Weighted clusters for the spin-1/2 XXZ model on the line graph of the sodalite net, J = (1, 1), Δ = −0.25

Spins 1/2 sit on the infinite line graph of the sodalite net (a site on each of its bonds, with two sites joined if those bonds meet). Its 3D cell has twelve sites (A1 to A12), and A6(1,0,0) is A6 shifted by (1,0,0) cells. Each cell's 36 bonds form two symmetry classes:
class 1, J₁ = 1: A1–A3, A1–A5, A1–A6, A1–A10, A2–A3, A2–A7, A2–A10, A2–A11, A3–A6(1,0,0), A3–A7(0,−1,0), A4–A7, A4–A8, A4–A9, A4–A11, A5–A9(0,−1,0), A5–A10(0,0,1), A5–A12, A6–A8(−1,−1,−1), A6–A12, A7–A8(0,0,−1), A8–A12, A9–A11(−1,0,0), A9–A12, A10–A11(−1,−1,−1) (making a connected net)
class 2, J₂ = 1: A1–A2, A1–A12, A2–A4, A3–A8(0,−1,−1), A3–A10, A4–A12, A5–A6, A5–A11(−1,−1,0), A6–A7(−1,−1,0), A7–A11, A8–A9, A9–A10(0,1,1) (making squares)
H = Σ J (SˣᵢSˣⱼ + SʸᵢSʸⱼ + Δ SᶻᵢSᶻⱼ) counts each bond once, with Δ = −0.25 and ħ = 1. Bound the ground-state energy per site, e.

Bounds are rounded outwards (lower ones down, upper ones up), and a tiny safety margin can shift even round values. Gaps and percentages come from the printed numbers.

Let t₁, t₂ be the means of ⟨SˣSˣ + SʸSʸ⟩ over each class and z₁, z₂ those of ⟨SᶻSᶻ⟩ over each class. Then e = 2t₁ + t₂ − 0.5 z₁ − 0.25 z₂. One bond splits by its total Sᶻ, with levels −0.4375, 0.5625, −0.0625. Term by term, e ≥ −3 × 0.4375 = −1.3125.

Any state bounds e from above. These repeat a unit along the given cell vectors, perhaps with commuting or disjoint gates on top, so that interval arithmetic can evaluate them on the infinite lattice.
optimized unit | repeated by | e ≤
twelve unentangled spins | (1,0,0) (0,1,0) (0,0,1) | −0.25 + 10⁻⁶
twelve spins with 36 commuting gates exp(−iθSᶻSᶻ), one a bond, in local axes | (1,0,0) (0,1,0) (0,0,1) | −0.3062
one 12-site cluster | (1,0,0) (0,1,0) (0,0,1) | −0.2956
one 12-site cluster joined by two 4-site gates | (1,0,0) (0,1,0) (0,0,1) | −0.3161

For Anderson's cluster bound, spread one cell's total couplings, 24 for t₁, 12 for t₂, −6 for z₁ and −3 for z₂, over the matching terms in a cluster, to make an operator W. Averaged over its symmetry copies, ⟨W⟩ = 12e in the ground state, so e ≥ λ/12 for its lowest eigenvalue λ. The weights can be tuned, and other terms added with weights that cancel over equivalent places, since neither changes that average. These are six of 50 clusters tried with tuned weights, each the best trade-off of bound and simplicity in its size range, except V, picked as a weaker contrast:
I, a triangle: A1, A2, A10
II, A1 with its six neighbours: A1, A2, A12, A3, A5, A6, A10
III, A1 with its six neighbours and one further site: A1, A2, A12, A4, A3, A5, A6, A10
IV, a class-2 square with its eight neighbours: A1, A2, A4, A12, A3, A5, A6, A7, A8, A9, A10, A11
V, a tetrahedron with four of its twelve neighbours and four further sites: A1, A2, A3, A10, A4, A12, A8(0,−1,−1), A9(0,−1,−1), A8, A9, A4(0,−1,−1), A12(0,−1,−1)
VI, a class-2 bond with its eight neighbours and four further sites: A1, A2, A3, A10, A4, A12, A8, A9, A8(0,−1,−1), A9(0,−1,−1), A5, A6, A7, A11

The table has certified lower bounds on e, with the number of free weights in brackets. The gap is from a row's best bound to the best trial state's energy, relative to that energy's magnitude, 0.3161.
cluster | sites | bonds by class | equal weights | tuned weights | added pair terms | added four-site terms | gap | seconds
I | 3 | 2+1 | −0.4376 | none free | none free | not run | 38% | <0.1
II | 7 | 8+4 | −0.3806 | −0.3588 (4) | none free | −0.3578 (6) | 13% | 0.4
III | 8 | 8+6 | −0.5119 | −0.3588 (6) | −0.3588 (10) | −0.3577 (49) | 13% | 1
IV | 12 | 16+8 | −0.3806 | −0.3567 (2) | none free | −0.3563 (3) | 13% | 2
V | 12 | 12+10 | −0.5504 | −0.4376 (8) | −0.4376 (10) | not run | 38% | 1
VI | 14 | 16+11 | −0.4461 | −0.3562 (20) | −0.3560 (38) | not run | 13% | 21
On VI, tuned weights close 69% of the gap from −0.4461 and added pair terms 0.15%. The 8 sites of III beat the 12 of V by 0.0799.

Number the sites of IV from 1 to 12. Each row's terms share its weight evenly.
for | terms | equal weight | mean in a ground state of that W | tuned weight
t₁ | 1–5, 1–6, 1–7, 1–11, 2–5, 2–8, 2–11, 2–12, 3–8, 3–9, 3–10, 3–12, 4–6, 4–7, 4–9, 4–10 | 24 | 0.000 | 24
t₂ | 1–2, 1–4, 2–3, 3–4 | 6 | −0.352 | 8.3
t₂ | 5–11, 6–7, 8–12, 9–10 | 6 | −0.500 | 3.7
z₁ | 1–5, 1–6, 1–7, 1–11, 2–5, 2–8, 2–11, 2–12, 3–8, 3–9, 3–10, 3–12, 4–6, 4–7, 4–9, 4–10 | −6 | 0.000 | −6
z₂ | 1–2, 1–4, 2–3, 3–4 | −1.5 | −0.114 | −1.9
z₂ | 5–11, 6–7, 8–12, 9–10 | −1.5 | −0.250 | −1.1
Equal weights let t₂ be −0.500 on 5–11 but −0.352 on the equivalent 1–2. Tuning gives these two terms the weights 0.93 and 2.1, and both means become −0.142 in a mixture of the tuned W's lowest states. For total Sᶻ = 0, 1, 2, 3, 4, W's lowest levels are −4.2816, −4.2540, −4.2788, −3.9550, −3.5821, and no other sector goes below the least of them. With these rounded weights, interval Cholesky factorization proves W ≥ −4.2816, so e ≥ −0.3568. The table's −0.3567 comes from a separate certificate, with the weights tuned to seven decimals.

The best lower bound is the table's entry for VI with added pair terms, whose certificate isn't printed. So −0.3560 ≤ e ≤ −0.3161, which is 0.0661 to 0.1060 below the unentangled state's −0.25. Diagonalizing 12 sites with periods (1,0,0) (0,1,0) (0,0,1) gives an uncertified −0.3437.
uncertified mean | optimum of cluster VI | best trial state | difference × coefficient in e
t₁ | −0.1336 | −0.0131 | 0.2410
t₂ | −0.1196 | −0.3118 | −0.1922
z₁ | −0.0444 | 0.0004 | −0.0224
z₂ | −0.0348 | −0.0881 | 0.0133
The last column adds up to 0.0397, which differs from cluster VI's gap of 0.0399 owing to rounding.

Retuning cluster IV, without added terms, at other values of Δ gives these bounds, beside its uncertified means:
Δ | e ≥ | t₁ | t₂ | z₁ | z₂
−0.85 | −0.6376 | 0.00 | 0.00 | 0.25 | 0.25
−0.65 | −0.4876 | 0.00 | 0.00 | 0.25 | 0.25
−0.45 | −0.3376 | 0.00 | 0.00 | 0.25 | 0.25
−0.05 | −0.3835 | −0.13 | −0.14 | −0.05 | −0.05
0.15 | −0.4139 | −0.13 | −0.13 | −0.05 | −0.05
0.55 | −0.4806 | −0.13 | −0.12 | −0.06 | −0.06
Used as a trial state at another Δ, the original ground state has energy e + (2z₁ + z₂)(Δ + 0.25), which can't be below that row's bound. Since e ≤ −0.3161, Δ = 0.55 gives 2z₁ + z₂ ≥ (−0.4806 + 0.3161)/0.8 ≥ −0.206 and Δ = −0.45 gives 2z₁ + z₂ ≤ (−0.3376 + 0.3161)/(−0.2) ≤ 0.108.